Closing an energy window from both sides: 5 electrons in 6 orbitals of TiOF

TiOF, bent to 120°. It lies in the xy plane. Bond lengths in Å: Ti–O 1.62. We keep 5 electrons in 6 localized ROHF/def2-SVP orbitals of the doublet, and freeze the other 34. Filled in the mean field: 1 = π(Ti–O), 2 = πz(Ti–O). Half filled: 3 = d(Ti). Empty: 4 = s(Ti), 5 = πz*(Ti–O), 6 = π*(Ti–O).

H = Σ h_pq E_pq + ½ Σ (pq|rs)(E_pq E_rs − δ_qr E_ps), where E_pq = a_p†a_q + b_p†b_q, and a and b annihilate up and down electrons. Our bounds are for this finite model, defined by these rounded integrals, with h_pq = h_qp, (pq|rs) = (qp|rs) = (rs|pq) and all others zero. Repulsion integrals under 6 were replaced by their mean field. All energies are in millihartree.
h11 = −2515, h22 = −2507, h33 = −1741, h44 = −1294, h55 = −1828, h66 = −1701, h13 = 12, h14 = −57, h16 = 199, h25 = 219, h34 = 35, h36 = −21, h46 = 171
(11|11) = 637, (11|22) = 575, (11|33) = 326, (11|44) = 262, (11|55) = 389, (11|66) = 390, (22|22) = 626, (22|33) = 332, (22|44) = 261, (22|55) = 410, (22|66) = 376, (33|33) = 653, (33|44) = 340, (33|55) = 567, (33|66) = 553, (44|44) = 266, (44|55) = 326, (44|66) = 325, (55|55) = 587, (55|66) = 536, (66|66) = 569
(12|12) = 28, (14|14) = 12, (15|15) = 7, (16|16) = 77, (24|24) = 6, (25|25) = 92, (26|26) = 7, (34|34) = 16, (35|35) = 21, (36|36) = 23, (45|45) = 7, (46|46) = 17, (56|56) = 20
(11|13) = −14, (11|14) = 30, (11|16) = −109, (11|25) = −102, (11|34) = −12, (11|36) = 10, (11|46) = −32, (22|13) = −11, (22|14) = 24, (22|16) = −89, (22|25) = −116, (22|34) = −6, (22|36) = 7, (22|46) = −30, (33|13) = 24, (33|14) = −21, (33|16) = 83, (33|25) = 95, (33|34) = −32, (33|36) = −12, (33|46) = −55, (44|13) = 7, (44|14) = −7, (44|16) = 25, (44|25) = 27, (44|34) = −11, (44|46) = −20, (55|13) = 15, (55|14) = −11, (55|16) = 47, (55|25) = 60, (55|34) = −22, (55|36) = −8, (55|46) = −54, (66|13) = 13, (66|14) = −12, (66|16) = 58, (66|25) = 56, (66|34) = −31, (66|36) = −10, (66|46) = −55
(12|15) = −9, (12|26) = −8, (12|56) = 9, (13|16) = 12, (13|25) = 12, (13|36) = 6, (14|16) = −17, (14|25) = −18, (15|26) = 7, (16|25) = 70, (16|34) = −8, (16|36) = −6, (16|46) = −7, (23|35) = 8, (25|36) = −7, (25|46) = −7

We want a narrow window on the energy E of the lowest doublet. Is the lower bound or the trial state more at fault? The variational 2-RDM (two-electron reduced density matrix) lower bound, or bootstrap, is a semidefinite program. Its unknowns are the one- and two-body moments (expectation values), and it minimizes ⟨H⟩ under conditions that the true state meets. The moments that it finds, the minimizer, need not be those of any state. They can be taken real, and averaged over spin rotations and the changes of orbitals' signs that leave H unchanged. For an open shell, averaging over rotations makes the program smaller but the bound weaker. We start with the sum rules ⟨N⟩ = 5, ⟨E_pq N⟩ = 5⟨E_pq⟩ and ⟨S²⟩ = ¾, and with ⟨O†O⟩ ≥ 0 for every O that removes two electrons (the P condition), adds two (Q) or moves one (G). At each step we try further conditions, going on to larger ones, up to a limit, if none gains much. We shortlist them by their results, and from that list keep the cheapest that gains at least nine tenths as much as the best. We then try some larger trial states, and take the smallest that would gain more than that condition did. As if full CI were out of reach, we allow at most 178 coefficients.

For orbital 1, say, α1 = a1†a1, β1 = b1†b1, α1′ = 1 − α1, n1 = E11, m1 = 2 − n1, q1 = n1 − 1, S1 is its spin, and z1, s1 and d1 project on zero, single and double occupation. A configuration lists the number of electrons in each orbital. The upper bound comes from a cheap configuration-interaction (CI) trial state, here CI in the configurations 221000, 111011, 201020, 021002 and 111110, at −6986.181. Its main configurations, with their weights rounded down, are 221000 98.2%, 111011 0.83%, 201020 0.51%, 021002 0.26%, 111110 0.11%. We start from the minimizer's likeliest configuration, and add others, now and later, in order of their gains in perturbation theory. Numbers are computed in floating point unless they are called proved. Proved bounds are rounded outwards. Unproved energies and gains can be off by 1 in their last digit, as we round them so that they add up. Working uses the printed numbers, an expectation value given without working uses the unrounded moments, and a 0 may be a small number rounded.

Step 1. P, Q and G give −7003.352, which leaves a gap of 17.171. We show a few of the moments, rounded, in units of 10⁻⁴. We mostly pick ones that differ a lot from the trial state's, or that a test below depends on.
moment | meaning | trial state | minimizer
n4 | electrons in s(Ti) | 11 | 335
s3 | d(Ti) singly occupied | 10000 | 9696
z2 | πz(Ti–O) empty | 52 | 138
m2n5 | holes in πz(Ti–O) times electrons in πz*(Ti–O) | 301 | 872
q3n5 | excess electrons in d(Ti) times electrons in πz*(Ti–O) | 0 | −414
E52 | an electron from πz(Ti–O) to πz*(Ti–O) | 0 | 738
E61 | an electron from π(Ti–O) to π*(Ti–O) | 0 | 509
Against the trial state, the minimizer changes the terms of H that move no electrons by +33.84. Among the others, it saves most on moving an electron from πz(Ti–O) to πz*(Ti–O) (−15.80), then an electron from π(Ti–O) to π*(Ti–O) (−12.61), then two electrons from π(Ti–O) and πz(Ti–O) to πz*(Ti–O) and π*(Ti–O) (−10.79).

Erdahl's T1 condition is ⟨O†O + OO†⟩ ≥ 0 for any sum O of products of three annihilators. The three-body terms cancel. T2 is like T1, but for products of a creator followed by two annihilators. The negative eigenvalues of the whole T1 matrix, over spin orbitals, add up to −777 in those units, with most weight on products of the orbitals 124 (26%), 235 (11%), 224 (8%) and 136 (7%). Those of T2 add up to −3802, led by 5†24 (8%), 5†14 (6%), 5†25 (5%) and 4†56 (5%).

To find the numbered tests, we scan thousands of simple inequalities at the minimizer, and pick a few that it breaks, favouring short ones with a large estimated gain.

(1) X = α3 + α5 − α2′ takes integer values, so X(X − 1) ≥ 0.
⟨½X(X − 1)⟩ = ⟨α2′ − α2′α3 − α2′α5 + α3α5⟩ = 291 − 75 − 290 + 59 = −15, which is impossible. The trial state gives 0.4.

(2) X = n5 − m2, the electrons in πz(Ti–O) and πz*(Ti–O) less 2, takes integer values, so X² ≥ X.
⟨X⟩ = ⟨n5 − m2⟩ = 603 − 581 = 22
⟨X²⟩ = ⟨m2 + n5 + 2 z2 + 2 d5 − 2 m2n5⟩ = 581 + 603 + 2(138) + 2(148) − 2(872) = 12
⟨½X(X − 1)⟩ = ½(12) − ½(22) = −5, which is impossible. The trial state gives 0.

Braces limit O to some orbitals. Three sets in braces give the orbitals for each of O's three factors. Doublet or quartet limits O to that spin. We can ask that a few orbitals have a positive reduced density matrix, with only the electron numbers and spins that the other orbitals can complete. Its higher moments are new unknowns, shared with any other condition on those orbitals.
A condition's cost is its number of Lagrange multipliers: one for an equation or inequality, and r(r + 1)/2 for each spin block with r rows, which makes 2034 for P, Q and G. Its least eigenvalue is that of its matrix at the current minimizer, in the moments' units, with a row for each distinct product of operators. Its gain is the rise in the bound when we add it and solve again. A density matrix has a row for each allowed state. Higher moments are chosen to make the least eigenvalue as large as possible, even where kept conditions share them.
To search for good orbitals for a type of condition, we estimate the gains of many choices, solve with up to three of the most promising, and list the best. Other candidates may just take the orbitals of a numbered test. In all we solve with 14 conditions, and list 7.
condition | cost | least eigenvalue | gain
(1) alone | 1 | – | 0.031
density matrix of {1,2} | 15 | 15 | 0.000
density matrix of {2,5} | 15 | −0.59 | 0.008
quartet T2 on {2,3,5} | 45 | −20 | 0.068
density matrix of {2,3,5} | 104 | −3.0 | 0.477
T1 on {2,5}{2,5}{1,3,4,6} | 146 | −36 | 0.603
T2 on {2,5}†{2,5}{3,4} | 172 | −39 | 0.282
We keep T1 on {2,5}{2,5}{1,3,4,6}, and the gap falls to 16.568.

We can also lower the upper bound. The trial state has 13 coefficients, one for each spin-adapted configuration, and we try some with more.
trial state | coefficients | fall in energy
the same CI with 211010, 121001, 101021 and 011012 added | 21 | 9.603
CI with a fixed number of electrons in each group of orbitals (2 in {1,6}, 2 in {2,5}, 1 in {3,4}) | 34 | 8.835
CI with at most one singly occupied orbital | 60 | −11.092
CISD (up to two electrons moved from 221000) | 87 | 7.615
We move to the same CI with 211010, 121001, 101021 and 011012 added, at −6995.784, and the gap falls to 6.965.

Step 2.
moment | meaning | trial state | minimizer
n4 | electrons in s(Ti) | 13 | 396
s3 | d(Ti) singly occupied | 10000 | 9654
m1n6 | holes in π(Ti–O) times electrons in π*(Ti–O) | 409 | 593
S1·S4 | spin correlation of π(Ti–O) and s(Ti) | −10 | 27
E61E52 | electrons from π(Ti–O) to π*(Ti–O) and from πz(Ti–O) to πz*(Ti–O) | −2400 | −2635

The negative eigenvalues of T1 add up to −487, led by 124 (26%), 126 (11%), 136 (11%) and 146 (9%). Those of T2 add up to −2988, led by 6†16 (6%), 6†14 (5%), 5†25 (4%) and 5†14 (4%).

(3) While s(Ti) holds one electron, the other orbitals have spin 0 or 1, to make ½ in all. Then S4·S = ½(S² + S4² − (S − S4)²) is ¾ or −¼. So S4·S ≤ ¾ s4.
⟨S4·S⟩ = ⟨¾ s4 + S1·S4 + S2·S4 + S3·S4 + S4·S5 + S4·S6⟩ = ¾(332) + 27 + 8 + 4 + 2 + (−23) = 267
⟨¾ s4 − S4·S⟩ = ¾(332) − 267 = −18, which is impossible. The trial state gives 9.7. Mixing in 18/27.7 ≈ 65% of the trial state would repair it, so alone it can close at most that much of the gap.

(4) This tests the amplitude for moving an electron from s(Ti) to π*(Ti–O) with the T1 operators u = a1a6b6, v = a1a4b4 and w = b1a4a6, writing (u,v) for ⟨u†v + vu†⟩.
(u,u) = ⟨α1α6β6 + α1′α6′β6′⟩ = ⟨α1′ − α1′α6 − α1′β6 + α6β6⟩ = 241 − 210 − 87 + 77 = 21
(v,v) = ⟨α1α4β4 + α1′α4′β4′⟩ = ⟨α1′ − α1′α4 − α1′β4 + α4β4⟩ = 241 − 100 − 118 + 32 = 55
(w,w) = ⟨β1α4α6 + β1′α4′α6′⟩ = ⟨β1′ − β1′α4 − β1′α6 + α4α6⟩ = 241 − 118 − 87 + 81 = 117
(u,v) = ⟨a6†b6†b4a4⟩ = 16
(u,w) = ⟨a1†b6†b1a4⟩ = −49
(v,w) = ⟨−a6†b1†b4a1⟩ = 49
For O = 2u − v + w, (O,O) = 4(21) + 55 + 117 − 4(16) + 4(−49) − 2(49) = −102, which is impossible. The trial state gives 150.

We solve with 14 conditions, and list 8.
condition | cost | least eigenvalue | gain
(3) alone | 1 | – | 0.016
(3) for every choice of orbitals | 6 | – | 0.016
quartet T2 on {1,4,6} | 45 | −12 | 0.059
density matrix of {2,3,5} | 104 | −1.7 | 0.128
density matrix of {1,4,6} | 104 | −4.3 | 0.435
(4) for every choice of orbitals | 120 | – | 0.051
T1 on {1,4}{1,4,6}{3,4,6} | 146 | −40 | 0.429
T1 on {1,3,4,6} | 220 | −44 | 0.467
We keep the density matrix of {1,4,6}, and the gap falls to 6.530.

trial state | coefficients | fall in energy
the same CI with 021101 and 101120 added | 25 | 0.664
the same CI with 021101, 101120, 120101 and 112010 added | 29 | 1.132
the same CI with 021101, 101120, 120101, 112010, 210011, 022001, 011111 and 121100 added | 39 | 1.929
CISDT (up to three electrons moved from 221000) | 172 | 2.773
We move to the same CI with 021101 and 101120 added, at −6996.448, and the gap falls to 5.866.

Step 3. The unit is now 10⁻⁵.
moment | meaning | trial state | minimizer
n4 | electrons in s(Ti) | 215 | 3558
s3 | d(Ti) singly occupied | 100000 | 96966
m1n4 | holes in π(Ti–O) times electrons in s(Ti) | 253 | 3915
m2q3 | holes in πz(Ti–O) times excess electrons in d(Ti) | 0 | −3207
E61E52 | electrons from π(Ti–O) to π*(Ti–O) and from πz(Ti–O) to πz*(Ti–O) | −23899 | −26438
Against the trial state, the minimizer changes the terms of H that move no electrons by +7.06. Among the others, it saves most on moving two electrons from π(Ti–O) and πz(Ti–O) to πz*(Ti–O) and π*(Ti–O) (−3.59), then an electron from πz(Ti–O) to πz*(Ti–O) (−1.49), then a pair from π(Ti–O) to π*(Ti–O) (−1.42).

The negative eigenvalues of T1 add up to −3987, led by 136 (19%), 124 (18%), 146 (16%) and 135 (5%). Those of T2 add up to −25203, led by 6†16 (5%), 5†25 (4%), 6†14 (3%) and 6†24 (3%).

(5) X = α2′ + β3 − α5 takes integer values, so X(X − 1) ≥ 0.
⟨½X(X − 1)⟩ = ⟨α5 + α2′β3 − α2′α5 − β3α5⟩ = 2751 + 398 − 2679 − 495 = −25, which is impossible. The trial state gives 4.5.

(6) This tests the amplitude for moving an electron from d(Ti) to s(Ti) with the T1 operators u = a1a4a6 and v = a1a3a6.
(u,u) = ⟨α1α4α6 + α1′α4′α6′⟩ = ⟨α1′ − α1′α4 − α1′α6 + α4α6⟩ = 2381 − 971 − 2054 + 689 = 45
(v,v) = ⟨α1α3α6 + α1′α3′α6′⟩ = ⟨α1′ − α1′α3 − α1′α6 + α3α6⟩ = 2381 − 486 − 2054 + 385 = 226
(u,v) = ⟨−a4†a3α1′ + a4†a3α6⟩ = −162 + 417 = 255
For O = 3u − 2v, (O,O) = 9(45) + 4(226) − 12(255) = −1751, which is impossible. The trial state gives 513. So alone it can close at most 1751/2264 ≈ 77% of the gap.

We solve with 15 conditions, and list 9.
condition | cost | least eigenvalue | gain
(6) alone | 1 | – | 0.064
(5) for every choice of orbitals | 60 | – | 0.008
density matrix of {2,3,5} | 104 | −11 | 0.075
T1 on {1,6}{3,4}{1,3,4,6} | 146 | −466 | 0.168
T1 on {1,3,4,6} | 220 | −469 | 0.199
T2 on {1,3,4,6}†{1}{1,4,6} | 246 | −358 | 0.108
T2 on {1,3,6} | 423 | −135 | 0.031
density matrix of {1,3,4,6} | 846 | −15 | 0.764
T1 on {1,2,3,4,6} | 875 | −472 | 0.239
We keep the density matrix of {1,3,4,6}, and the gap falls to 5.102.

trial state | coefficients | fall in energy
the same CI with 011111 and 120101 added | 32 | 0.544
the same CI with 011111, 120101, 112010 and 121100 added | 36 | 1.007
the same CI with 011111, 120101, 112010, 121100, 210011, 022001, 021200 and 120002 added | 41 | 1.440
CISDT (up to three electrons moved from 221000) | 172 | 2.109
We move to the same CI with 011111, 120101, 112010 and 121100 added, at −6997.455, and the gap falls to 4.095.

Step 4. The unit is now 10⁻⁴.
moment | meaning | trial state | minimizer
n4 | electrons in s(Ti) | 48 | 346
q3 | excess electrons in d(Ti) | −2 | −292
s3 | d(Ti) singly occupied | 9994 | 9701
E43 | an electron from d(Ti) to s(Ti) | 8 | 558
E61E52 | electrons from π(Ti–O) to π*(Ti–O) and from πz(Ti–O) to πz*(Ti–O) | −2396 | −2651

The negative eigenvalues of T1 add up to −166, led by 124 (24%), 225 (9%), 126 (8%) and 255 (7%). Those of T2 add up to −1547, led by 5†25 (7%), 6†16 (4%), 3†35 (4%) and 3†23 (4%).

We solve with 20 conditions, and list 9.
condition | cost | least eigenvalue | gain
T1 on {2,5}{4,5,6}{1,4,5,6} | 396 | −10 | 0.033
T2 on {2,3,5} | 423 | −2.4 | 0.011
density matrix of {1,2,3,5} | 846 | −0.56 | 0.612
T1 on {1,2,3,4,6} | 875 | −0.85 | 0.004
quartet T2 on {1,2,3,5,6} | 1275 | −4.6 | 0.027
T2 on {2,3,5}†{2,3,4,5}{2,3,4,5} | 1347 | −10 | 0.028
quartet T2 on {1,2,5,6}†{1,3,4,5,6}{2,3,4,5,6} | 1830 | −3.1 | 0.054
T2 on {2,3,4,5} | 2380 | −17 | 0.072
all of T1 | 2695 | −21 | 0.174
The last addition has cut the gain of T1 on {1,2,3,4,6} from 0.239 to 0.004. We keep the density matrix of {1,2,3,5}, and the gap falls to 3.483.

trial state | coefficients | fall in energy
the same CI with 021200 and 210011 added | 39 | 0.308
the same CI with 021200, 210011, 022001 and 220100 added | 41 | 0.549
the same CI with 021200, 210011, 022001, 220100, 102020, 220001, 120002 and 201200 added | 45 | 0.701
CISDT (up to three electrons moved from 221000) | 172 | 1.102
We move to the same CI with 021200, 210011, 022001, 220100, 102020, 220001, 120002 and 201200 added, at −6998.156, and the gap falls to 2.782.

Step 5.
moment | meaning | trial state | minimizer
n4 | electrons in s(Ti) | 71 | 295
q3 | excess electrons in d(Ti) | −19 | −248
s3 | d(Ti) singly occupied | 9974 | 9737
E43 | an electron from d(Ti) to s(Ti) | 332 | 726
E61E52 | electrons from π(Ti–O) to π*(Ti–O) and from πz(Ti–O) to πz*(Ti–O) | −2387 | −2664
Against the trial state, the minimizer changes the terms of H that move no electrons by +3.61. Among the others, it saves most on moving two electrons from π(Ti–O) and πz(Ti–O) to πz*(Ti–O) and π*(Ti–O) (−3.88), then an electron from d(Ti) to s(Ti) (−1.25).

The negative eigenvalues of T1 add up to −58, led by 124 (32%), 255 (13%), 225 (10%) and 126 (9%). Those of T2 add up to −902, led by 5†25 (9%), 6†16 (6%), 3†35 (4%) and 6†56 (3%).

We solve with 11 conditions, and list 5.
condition | cost | least eigenvalue | gain
T1 on {2,5}{1,3,4,6}{1,3,4,6} | 606 | −10 | 0.037
density matrix of {2,3,4,5} | 846 | −0.64 | 0.349
T1 on {2,3,4,5,6} | 875 | −7.2 | 0.016
quartet T2 on {2,3,4,5,6} | 1275 | −0.21 | 0.000
all of T1 | 2695 | −11 | 0.066
We keep the density matrix of {2,3,4,5}, and the gap falls to 2.433.

trial state | coefficients | fall in energy
the same CI with 110111 and 020102 added | 51 | 0.173
the same CI with 110111, 020102, 012011 and 200120 added | 54 | 0.264
the same CI with 110111, 020102, 012011, 200120, 021020, 011210, 201002 and 001022 added | 59 | 0.370
CISDT (up to three electrons moved from 221000) | 172 | 0.401
We move to the same CI with 110111, 020102, 012011, 200120, 021020, 011210, 201002 and 001022 added, at −6998.526, and the gap falls to 2.063.

Step 6.
moment | meaning | trial state | minimizer
n4 | electrons in s(Ti) | 94 | 273
q3 | excess electrons in d(Ti) | −40 | −226
s3 | d(Ti) singly occupied | 9951 | 9761
E43 | an electron from d(Ti) to s(Ti) | 527 | 658
E61E52 | electrons from π(Ti–O) to π*(Ti–O) and from πz(Ti–O) to πz*(Ti–O) | −2398 | −2633

The negative eigenvalues of T1 add up to −68, led by 124 (37%), 126 (23%), 225 (8%) and 246 (6%). Those of T2 add up to −834, led by 5†25 (8%), 6†16 (6%), 3†35 (4%) and 6†56 (4%).

We solve with 7 conditions, and list 4.
condition | cost | least eigenvalue | gain
T2 on {1,2,3,4} | 2380 | 28 | 0.000
all of T1 | 2695 | −13 | 0.095
quartet T2 | 4095 | −6.0 | 0.038
T2 on {1,4,5,6}†{1,2,5,6}{1,2,4,5,6} | 5476 | −27 | 0.402
We keep T2 on {1,4,5,6}†{1,2,5,6}{1,2,4,5,6}, and the gap falls to 1.661.

trial state | coefficients | fall in energy
the same CI with 122000 and 200021 added | 61 | 0.023
the same CI with 122000, 200021, 001121 and 120200 added | 64 | 0.039
the same CI with 122000, 200021, 001121, 120200, 100121, 110210, 020201 and 210110 added | 71 | 0.059
CISDT (up to three electrons moved from 221000) | 172 | 0.031
The condition gained more, so the trial state stays.

We stop here, at our limit of six steps.

T2′ extends T2 by letting each of its two squares add its own single annihilators, on any of the same orbitals, to O.
These six additions cost 8264. Leaving out each addition in turn would lose 0.002, 0.000, 0.955, 0.205, 0.360 and 0.402. So the density matrix of {1,4,6} could now be dropped. For comparison, with the last trial state, P, Q and G would leave 3.392 with all of T1 at a cost of 2695, or 0.309 with all of T2′ at a cost of 30201.

For the member of the multiplet with Sz = S, which S₊ annihilates, instead of the average over rotations, P, Q and G alone would cost 5772 and leave an energy gap of 3.522.

For the conditions that we kept, the Lagrange multipliers write H as a constant plus terms with nonnegative expectation values (a sum-of-squares certificate, too long to print). Rounding them and the trial state, checking in exact arithmetic and rounding the result outwards proves −7000.187 ≤ E ≤ −6998.526.
Evaluating the certificate in the trial state shows where the remaining gap is, rounded so as to add up: 0.025 in P, 0.121 in Q, 0.408 in G, 0.010 in T1 on {2,5}{2,5}{1,3,4,6}, 0.001 in the density matrix of {1,4,6}, 0.210 in the density matrix of {1,3,4,6}, 0.189 in the density matrix of {1,2,3,5}, 0.402 in the density matrix of {2,3,4,5} and 0.295 in T2 on {1,4,5,6}†{1,2,5,6}{1,2,4,5,6}. Full CI, which is affordable here, gives −6998.599, so 0.073 of the gap is the trial state's own error.